A donor in a parabolic dot

The confinement has ω_x = 0.1, ω_y = 0.5 and ω_z = 1. In effective atomic units and without spin, H = ½p² + 0.005x² + 0.125y² + ½z² − 1/r. Enclose E, the lowest level with even parity under x → −x, odd parity under y → −y and odd parity under z → −z, in the 3D continuum.

Bounds, including intermediate ones, are rounded outwards (lower ones down, upper ones up), and each ε up to which W ≥ 0 is proved is rounded down. Gaps and percentages come from the printed numbers.

Expanded, H = H₀ − 1/r with H₀ = ½p² + 0.005x² + 0.125y² + ½z². Its normal modes have Ω = 0.1 along x; Ω = 0.5 along y, with one quantum of 0.5 for the odd parity; Ω = 1 along z, with one quantum of 1 for the odd parity. So its spectrum in the sector starts at E₀ = 2.3.

Dropping the harmonic terms leaves the Coulomb level n = 3, so E ≥ −1/18. Giving 0.1p² to the attraction puts its level n = 3 at −(1/18)/0.2. Then H₀ − 0.1p² starts at 2.3·√0.8 ≥ 2.0571. Together, E ≥ 1.7793. From above, the trial function r² e^(−λr) with nℓ, abs(m) = 3d, 1 has ⟨H⟩ = 0.5λ² − (1/3)λ + 3.76/λ², and λ = 1.7 gives E ≤ 2.1794.

To prove E ≥ ε, show that H − ε has no negative eigenvalue. For a share t of the kinetic energy, write H − ε = [t(p² + λ²)/2 − 1/r] + W. The bracket is diagonal in the Sturmians, which are Coulomb functions with the common exponent λ and ⟨1/r⟩ = 1. Its entries are tλn − 1, with n = radial nodes + ℓ + 1, so only the first few are negative. If W ≥ 0, then W ≥ WP(PWP)⁻¹PW for any projector P (Aronszajn), and with P on a few Sturmians that leaves a finite matrix. For one function φ, with w = ⟨s, Wφ⟩ on each Sturmian s, the determinant changes sign, so that one negative eigenvalue is lifted, if ⟨φ, Wφ⟩ + Σw²/(tλn − 1) < 0. Sturmians left out of a table have w = 0.

Take t = 0.15, λ = 2 and ε = 1.82. Then H₀ − 0.075p² starts at 2.3·√0.85 ≥ 2.1204. That is at least ε + tλ²/2 = 2.12, so W ≥ 0. For the single Sturmian φ with nℓ, abs(m) = 3d, 1,
  Wφ = [5.1/r − 3.82 + 0.005x² + 0.125y² + ½z²]φ.
The table has each operator's element between s and φ at λ = 1. By scaling, w is their sum with the weights −3.82/2 = −1.91, 0.005/2³ = 0.000625, 0.125/2³ = 0.015625 and 0.5/2³ = 0.0625, plus 5.1 for s = φ.
s (nℓ, abs(m)) | overlap | x² | y² | z² | w | tλn − 1 | w²/(tλn − 1)
3d, 1 | 3 | 6 | 18 | 18 | 0.7800 | −0.1 | −6.084
4d, 1 | −√6/2 | −3√6 | −9√6 | −9√6 | 0.6124 | 0.2 | 1.875
5d, 1 | 0 | 6√21/7 | 18√21/7 | 18√21/7 | 0.9231 | 0.5 | 1.704
5g, 3 | 0 | 15√2/2 | −15√2/2 | 0 | −0.1591 | 0.5 | 0.05063
5g, 1 | 0 | −15√14/14 | −45√14/14 | 30√14/7 | 0.8118 | 0.5 | 1.318
6d, 1 | 0 | −3√14/14 | −9√14/14 | −9√14/14 | −0.1884 | 0.8 | 0.04437
6g, 3 | 0 | −3√5/2 | 3√5/2 | 0 | 0.05031 | 0.8 | 0.0032
6g, 1 | 0 | 3√35/14 | 9√35/14 | −6√35/7 | −0.2567 | 0.8 | 0.08237
The last column and ⟨φ, Wφ⟩ = 0.7800 add up to −0.23 < 0. That lifts the bracket's only negative entry, so E ≥ 1.82.

Now P takes all Sturmians with n ≤ N. The upper bound is Rayleigh–Ritz's in the same shells, with its own λ, and both are checked in interval arithmetic.
N | functions | λ | t | lower | upper | gap/binding | seconds, given λ
3 | 1 | 2 | 0.15 | 1.820 | 2.18 | 0.81 | 0.01
4 | 2 | 2.6 | 0.104 | 1.825 | 2.07 | 0.55 | 0.01
5 | 5 | 2.1 | 0.135 | 1.841 | 1.919 | 0.18 | 0.01
7 | 14 | 2.5 | 0.1045 | 1.8491 | 1.871 | 0.049 | 0.02
9 | 30 | 2.5 | 0.103 | 1.8553 | 1.8606 | 0.012 | 0.02
12 | 70 | 2.5 | 0.1028 | 1.85725 | 1.85808 | 0.0019 | 0.06
16 | 168 | 3 | 0.07799 | 1.857530 | 1.857582 | 1.2e-4 | 0.2
22 | 440 | 3 | 0.07798 | 1.8575497 | 1.8575509 | 2.7e-6 | 2
The binding energy obeys 0.4424491 ≤ E₀ − E ≤ 0.4424503, and relative gaps use its lower end. The earlier lower bounds fall short of the best upper one by 432% (free atom), 18% (shared kinetic energy) and 8.5% (one-function projection). For a host like GaAs (mass 0.067, permittivity 12.5) the energy unit is 11.7 meV, so this level lies about 5.18 meV below E₀.

Keeping only the lowest angular momenta, at N = 16 and the same λ, with t searched afresh:
max ℓ | its weight in ψ at N = 22 (uncertified) | lower | upper
2 | 0.8343 | 1.828 | 2.04
4 | 0.1397 | 1.8485 | 1.892
6 | 0.0216 | 1.8549 | 1.8653
8 | 0.0036 | 1.85690 | 1.8595
10 | 6.5e-4 | 1.85737 | 1.85804

At N = 16 and λ = 3, a small t leaves more Sturmians with tλn < 1, and a large t makes W ≥ 0 fail sooner:
t | 1/(tλ) | W ≥ 0 is proved up to ε = | lower
0.008 | 41.7 | 2.2547 | none found
0.02 | 16.7 | 2.1868 | none found
0.04 | 8.33 | 2.0735 | 1.85679
0.07799 | 4.27 | 1.85753 | 1.857530
0.15 | 2.22 | 1.4454 | 1.445

The best Ritz function's moments (uncertified), with the first trial's in brackets, are ⟨1/r⟩ ≈ 0.480 (0.567), ⟨x²⟩ ≈ 1.97 (0.692), ⟨y²⟩ ≈ 2.60 (2.08) and ⟨z²⟩ ≈ 1.43 (2.08).

Other levels, bounded the same way:
sector | level | lower | upper | level − E ≥ | ≤
even in x, even in y, even in z | 1 | −0.16942 | −0.16940 | −2.02698 | −2.02694
even in x, even in y, odd in z | 1 | 1.19948 | 1.19949 | −0.65808 | −0.65805
odd in x, even in y, even in z | 1 | 0.50631 | 0.50633 | −1.35125 | −1.35121

The sector's lowest level of H + gz² is concave in g, and its slope is the mean ⟨z²⟩. So the chords between lower bounds at ±g and E ≤ 1.8575509 enclose that mean.
g | lower at g | lower at −g | mean ≥ | ≤
0.002 | 1.8604040 | 1.8546872 | 1.4265 | 1.4319
0.0001 | 1.8576925 | 1.8574068 | 1.416 | 1.441
0.00002 | 1.8575782 | 1.8575211 | 1.36 | 1.49